Boundary terms in a cluster bound for the Kondo–Heisenberg model on the triangular tube at n = 1

Spin-½ electrons move on an infinite one-dimensional lattice with sites A, B and C in each cell. Each site i also has a localized spin ½, labelled i′. Each cell's bonds, with the far end's cell offset in brackets, are of two types:
  α (legs): A–A(1), B–B(1), C–C(1)
  β (rungs): A–B, A–C, B–C
Each site has four bonds.

  H = Σ_bonds [−t T_ij + J′ S_i′·S_j′] + Σ_sites J_K S_i·S_i′,

with T_ij = Σ_σ (c†_iσ c_jσ + h.c.), n_i = n_i↑ + n_i↓ and S_i the spin at i. Here t = 1, J′ = 1 and J_K = 1.5. There is n = 1 electron per site, and e is the ground-state energy per site.

Take the cluster A0 B0 C0 A1, with sites numbered 1 to 4 in that order. Sites are named by position, so B1 is site B of cell 1. Which equalities between the means of equivalent operators raise its lower bound on e most, starting from equal weights?

Bounds are rounded outwards (lower ones down, upper ones up). Gaps and percentages come from the printed numbers.

Averaging a ground state over the lattice's symmetries keeps its energy and gives equivalent terms equal means. All sites are equivalent. So if a cluster operator h has the same total coefficient, for each type of term, as one cell of H − μ Σ n_i, then 3e − 3μ = ⟨h⟩, which is at least the lowest level λ of h over all sectors of particle number and Sᶻ. Each bound has its own best μ, and a cluster's means refer to a mixture of the lowest states of h with the right density. The cluster has the bonds α 14, β 12 13 23. Equal weights give
  h = −3 T_14 − (T_12 + T_13 + T_23) + 1.125(S_1·S_1′ + S_2·S_2′ + S_3·S_3′ + S_4·S_4′) + 3 S_1′·S_4′ + (S_1′·S_2′ + S_1′·S_3′ + S_2′·S_3′) − μ[0.75(n_1 + n_2 + n_3 + n_4)],
and e ≥ −3.9254 at μ ≈ 0.00. The largest sector has 346 states. Some of the means that should agree are (uncertified)
  S_1·S_1′ −0.051, S_2·S_2′ −0.246, S_4·S_4′ −0.056;
  T_12 0.459, T_23 1.670;
  S_1′·S_2′ −0.013, S_2′·S_3′ −0.637;
  n_1 0.985, n_2 0.954, n_4 1.107.

Upper bounds come from trial states. Uncorrelated sites, filled at random so as to minimize just the on-site terms, have energy −1.125. A Fermi sea among frozen local spins (hardly any net spin) gives e ≤ −2.0345. Matrix-product states of bond dimension 16, 40 and 100 give e ≤ −1.9281, −2.0810 and −2.1830. A gap is the distance from a lower bound to −2.1830, relative to the energy −1.125 + 2.1830 = 1.0580 gained over the uncorrelated sites.

If operators F and G are equivalent in the lattice, a multiple of F − G may be added to h, and the best one forces ⟨F⟩ = ⟨G⟩. Below, operators are averaged over the permutations generated by (2 3). We write d_i = n_i↑ n_i↓, Y_ij = Σ_σ (c†_iσ c_jσ + h.c.)(n_i,−σ − n_j,−σ)² and S_ij = ½ c†_i σ c_j + h.c. (σ being the Pauli matrices). For the five types of operator whose means disagree most, among simple ones on up to three orbitals, imposing just the most violated relation gives
  n_1 T_23 − n_2 T_13, with mean 1.346: e ≥ −3.7532;
  Y_23 − Y_12, with mean 1.339: e ≥ −3.6885;
  T_23 − T_12, with mean 1.211: e ≥ −3.7395;
  S_1′·S_2′ − S_2′·S_3′, with mean 0.624: e ≥ −3.7578;
  n_2 S_1′·S_3′ − n_1 S_2′·S_3′, with mean 0.612: e ≥ −3.7686.
Each step below makes such trials and keeps the best, reoptimizing all coefficients. An arrow is a translation, and ~ another symmetry.
step | F | G | their sites | ⟨F⟩, ⟨G⟩ before | both after | lower bound | its rise as a share of the starting gap
1 | Y_23 | Y_12 | B0 C0 ~ A0 B0 | 1.582, 0.243 | 0.413 | −3.6885 | 14%
2 | S_1·S_1′ | S_2·S_2′ | A0 ~ B0 | −0.049, −0.575 | −0.077 | −3.6198 | 3.9%
3 | S_1′·S_2′ | S_2′·S_3′ | A0 B0 ~ B0 C0 | −0.004, −0.723 | −0.154 | −3.4885 | 7.5%
4 | T_23 | T_12 | B0 C0 ~ A0 B0 | 1.092, 0.604 | 0.798 | −3.3685 | 6.9%
5 | n_4 | n_2 | A1 ~ B0 | 1.136, 0.933 | 0.989 | −3.3498 | 1.1%
6 | S_1′·S_2 | S_2·S_3′ | A0 B0 ~ B0 C0 | 0.052, −0.113 | 0.021 | −3.3482 | 0.1%
7 | S_2′·S_24 | S_4′·S_24 | B0 A1 ~ A1 B0 | 0.200, 0.074 | 0.140 | −3.3360 | 0.7%
8 | S_1′·S_23 | S_2′·S_13 | A0 B0 C0 ~ B0 A0 C0 | 0.147, 0.023 | 0.010 | −3.3280 | 0.5%
9 | d_1 | d_2 | A0 ~ B0 | 0.257, 0.157 | 0.257 | −3.3277 | 0.02%
10 | n_2 S_1′·S_2′ | n_2 S_2′·S_3′ | B0 A0 ~ B0 C0 | −0.141, −0.196 | −0.157 | −3.3275 | 0.01%

Steps 1, 6, 7, 8, 9 and 10 bring in operators that h did not contain. Rounded to three decimals, the final certificate, at μ = −0.155, adds to h
  0.009(Y_23 − Y_12) + 2.05(S_1·S_1′ − S_2·S_2′) + 0.66(S_1′·S_2′ − S_2′·S_3′) + 0.859(T_23 − T_12) + 0.501(n_4 − n_2) + 0.309(S_1′·S_2 − S_2·S_3′) + 0.505(S_2′·S_24 − S_4′·S_24) + 0.244(S_1′·S_23 − S_2′·S_13) + 0.016(d_1 − d_2) + 0.012(n_2 S_1′·S_2′ − n_2 S_2′·S_3′).
With 0, 1, 2, … electrons the lowest levels are about −2.51, −6.31, −9.494, −9.517, −9.518, −9.518, −9.517, −5.75, −1.58. The proved minimum gives e ≥ [−9.5178 − 0.155 × 3]/3 = −3.3276. A separate certificate, not shown, has less rounded coefficients, and its own minimum over all particle numbers gives −3.3275.

Optimizing the weights of H's terms imposes 6 relations and gives −3.3359. Whole families (on any orbitals, primed or not), with P_ij = c†_i↑ c†_i↓ c_j↓ c_j↑ + h.c., X_ij = Σ_σ (c†_iσ c_jσ + h.c.) n_i,−σ and R_kij = c†_k↑ c†_k↓ (c_i↓ c_j↑ + c_j↓ c_i↑) + h.c., add to that:
family | more relations | lower bound | share of that gap closed
+ S_k·S_ij | 6 | −3.3309 | 0.4%
+ S_i·S_j | 5 | −3.3337 | 0.2%
+ n_k S_i·S_j | 16 | −3.3340 | 0.2%
+ d_k S_i·S_j | 16 | −3.3350 | 0.1%
+ the families on up to two orbitals together | 19 | −3.3326 | 0.3%
+ the families on up to three orbitals together | 60 | −3.3172 | 1.6%
The single families' largest mismatches at the optimized weights are S_2′·S_24 0.099 against S_4′·S_24 0.001; S_1′·S_2 0.050 against S_2·S_3′ −0.094; n_2 S_1′·S_3 0.033 against n_1 S_2·S_3′ −0.097; d_2 S_1′·S_2′ −0.018 against d_2 S_2′·S_3′ −0.109.
The families d_i, n_i n_j, P_ij, X_ij, Y_ij, n_i d_j, d_i d_j, n_k T_ij, R_kij and d_k T_ij, with 17 relations in all, gain next to nothing alone and have no row. The last row took 2 s from a warm start, and the ten chosen relations reach 98% of its gain over their starting point.

The gap 1.1342 of the best bound splits among the terms of H by the difference of their uncertified means:
term | coefficient per site | mean in the bound | in the best trial state | part of the gap
S_i·S_i′ | 1.5 | −0.087 | −0.330 | −0.365
T_ij on α bonds | −1 | 1.664 | 0.580 | 1.084
S_i′·S_j′ on α bonds | 1 | −0.658 | −0.220 | 0.438
T_ij on β bonds | −1 | 0.712 | 0.713 | −0.001
S_i′·S_j′ on β bonds | 1 | −0.153 | −0.175 | −0.022

Result: −3.3172 ≤ e ≤ −2.1830, a gap of 107%. The lower bound comes from adding the families on up to three orbitals together, by a separate certificate that is not shown. The best mean-field energy found, −2.0345, is too high by 0.1485 to 1.2827.